Exact dimer ground states of the spin-(½, ½, 3/2) diamond chain

Each cell n ∈ ℤ has spins aₙ, bₙ and cₙ of lengths ½, ½ and 3/2 (ħ = 1), in that order. With Tₙ = aₙ + bₙ,

H = D + λV, D = Σₙ 0.5 Tₙ², V = Σₙ [cₙ·Tₙ₊₁ + cₙ·Tₙ].

Singlets on these dimers have energy 0. Bracket the range −λ₋ ≤ λ ≤ λ₊ in which no state is lower.

If C is a spin, or a sum of spins, outside a dimer of total spin T, and has length at most ℓ, then −r T²/2 ≤ C·T ≤ ℓ T²/2, with r = 1 for ℓ = ½ and ℓ + 1 otherwise, the triplet being the worst case. H ≥ 0 as long as each dimer's term in D pays for its terms in λV.

For λ > 0, the terms of V, grouped by dimer, obey (cₙ₋₁ + cₙ)·Tₙ ≥ −4 Tₙ²/2, so λ₊ ≥ 1/4.

Any state with ⟨λV⟩ < 0 wins once |λ| > ⟨D⟩/|⟨V⟩|. Trial states that gained little or nothing are left out. As a product state that repeats every two cells, couple a₁ with b₁ to a singlet, so that ⟨a₁·b₁⟩ = −3/4; couple c₁ with a₂ to total spin 1, pointing up, so that ⟨c₁·a₂⟩ = −5/4, ⟨cᶻ₁⟩ = 5/4 and ⟨aᶻ₂⟩ = −1/4; likewise c₂ with b₂, pointing up. Per cell this has ⟨D⟩ = 13/32 and ⟨V⟩ = −25/16, so λ₊ ≤ 13/50 ≈ 0.2600. The best state of a finite run, with singlets and unpolarized lone spins elsewhere, gives λ₊ ≤ 1/4 on c₁…c₂ (total spin 2). So λ₊ = 1/4 exactly. The upper bound comes from the finite run c₁…c₂, by a separate certificate that is not printed.

For λ < 0, the terms of −V, grouped by dimer, obey −(cₙ₋₁ + cₙ)·Tₙ ≥ −3 Tₙ²/2, so λ₋ ≥ 1/3.

As a product state that repeats every cell, point a₁, b₁, c₁ up. Per cell this has ⟨D⟩ = 1 and ⟨V⟩ = 3, so λ₋ ≤ 1/3. So λ₋ = 1/3 exactly.